Bose–Hubbard model on the body-centred cubic lattice at filling 1

Each site of the infinite body-centred cubic lattice holds any number of bosons, n = b†b. A site has 8 neighbours.
H = −Σ_⟨ij⟩ K_ij + Σ u_i, with K_ij = b_i†b_j + h.c. and u = 5n(n − 1).
Bound e, the lowest energy per site at mean density ⟨n⟩ = 1.

Bounds and percentage ranges are rounded outwards (lower ends down, upper ends up). Gaps and other percentages come from the printed numbers.

Anderson's bound writes H as a sum of overlapping cluster Hamiltonians h, each at least its lowest level. Single bonds need no chemical potential here. Each h conserves N = Σ n, so small N can be diagonalized (levels at or near the minimum are rounded down, to certified floors). For the tail of large N, h is bounded by a sum of one-site floors, since ±K_ij ≤ n_i + n_j.
A bond has h = −K₁₂ + (1/8)(u₁ + u₂). On |1, 1⟩, |2, 0⟩ (symmetrized) it is [0, −2; −2, 5/4]. For N = 0…4 the lowest levels are 0, −1, −1.4704, −1.339, −0.606. For whole n the floor is 0.625n² − 1.625n ≥ n − 2.75 on each end, so h ≥ N − 5.5, which is at least −0.5 from N = 5 on. So e ≥ 4 × (−1.4704) ≥ −5.882.

For the star of bonds around a site, let h be 0.55u + 0.09n at the centre, plus the mean of 0.45u + 0.84n − 4K over its 8 neighbours. For N = 0…12 the lowest levels are 0, −1.317, −2.049, −2.592, −3.012, −3.332, −3.566, −3.721, −3.798, −3.7997, −3.726, −3.577, −3.354, and none is below −3.058 from there to N = 19. For whole n the floor is 2.75n² − 6.66n ≥ 0.7n − 4.61 on the centre and 0.28125n² − 0.67625n ≥ 0.7n − 1.6275 on each of 8 tips, so h ≥ 0.7N − 17.63, which is at least −3.63 from N = 20 on. The stars add up to H with u replaced by u + 0.93n, so e ≥ −0.93 − 3.7997 ≥ −4.730.

Trial states bound e from above. The best Gutzwiller product of one-site states that was found has probabilities P(0), P(1), … ≈ 0.245, 0.535, 0.197, 0.022, 0.001, <0.001, … with |⟨b⟩| = 0.95. From its unrounded amplitudes, on-site energy 2.6965 and hopping −7.1471 give e ≤ −4.450. Products of clusters of 2 sites, holding 1/8 of the bonds, give −4.457. Those of 4 sites, holding 1/4 of the bonds, give −4.465.

In the table, a cluster's bonds first have equal weights within a class, each with its share of its ends. Then each u, n and bond gets its own weight. The chemical potential is optimized for every entry. Sectors up to the listed N are certified one by one, on symmetric states, which hold the lowest level by Perron–Frobenius. Gaps from the reweighted bounds to −4.465 are relative to T = 7.15, the size of the hopping energy in the cluster product.
clusters | sites | N ≤ | states in the largest sector | e ≥ (equal) | e ≥ (reweighted) | gap | seconds
bonds | 2 | 24 | 13 | −5.882 | −5.882 | 20% | 0.06
4-rings | 4, 4 | 10 | 47 | −5.148 | −5.148 | 9.6% | 0.1
stars | 9 | 22 | 3262 | −4.735 | −4.730 | 3.7% | 1

Once averaged over the lattice's symmetries, a state has the same ⟨n⟩, ⟨u⟩ and ⟨K⟩ throughout each class, and reweighting exploits that. The optimum of the equally weighted stars has these uncertified averages:
part | averages | its best share of the class's u or K
α: 1 site of degree 8 | ⟨n⟩ = 1.00, ⟨u⟩ = 2.61 | 0.55
β: 8 sites of degree 1 | ⟨n⟩ = 1.00, ⟨u⟩ = 2.42 | 0.45
8 bonds α–β | ⟨K⟩ = 1.81 | 1.00
After reweighting, ⟨u⟩ = 2.52 on sites and ⟨K⟩ = 1.81 on bonds. Leaving the weights of n or of u unoptimized gives −4.731 or −4.735. With all weights free, also making equivalent sites agree on every P(n) up to n = 4 adds nothing visible. At the reweighted optimum (−4.730) the 9-site cluster has N = 9, and P(n) ≈ 0.232, 0.554, 0.195, 0.018, 0.001, <0.001, … on a site of degree 8, against 0.243, 0.537, 0.197, 0.022, 0.001, <0.001, … in the cluster product. Thus −4.730 ≤ e ≤ −4.465, and the Gutzwiller bound is too high by 0.20% to 4.0% of T.

With the hopping scaled by s, using reweighted stars:
s | e ≥ | Gutzwiller e ≤ | its largest |⟨b⟩|
1/4 | −0.209 | −0.033 | 0.47
1/2 | −1.342 | −1.127 | 0.85
3/4 | −2.960 | −2.709 | 0.92
5/4 | −6.571 | −6.268 | 0.96
3/2 | −8.454 | −8.131 | 0.97
2 | −12.289 | −11.936 | 0.98
As e is concave in s, the true hopping energy at s = 1 is at least (−12.289 + 4.465)/1 = −7.824 and at most (−4.465 + 1.342)/0.5 = −6.246.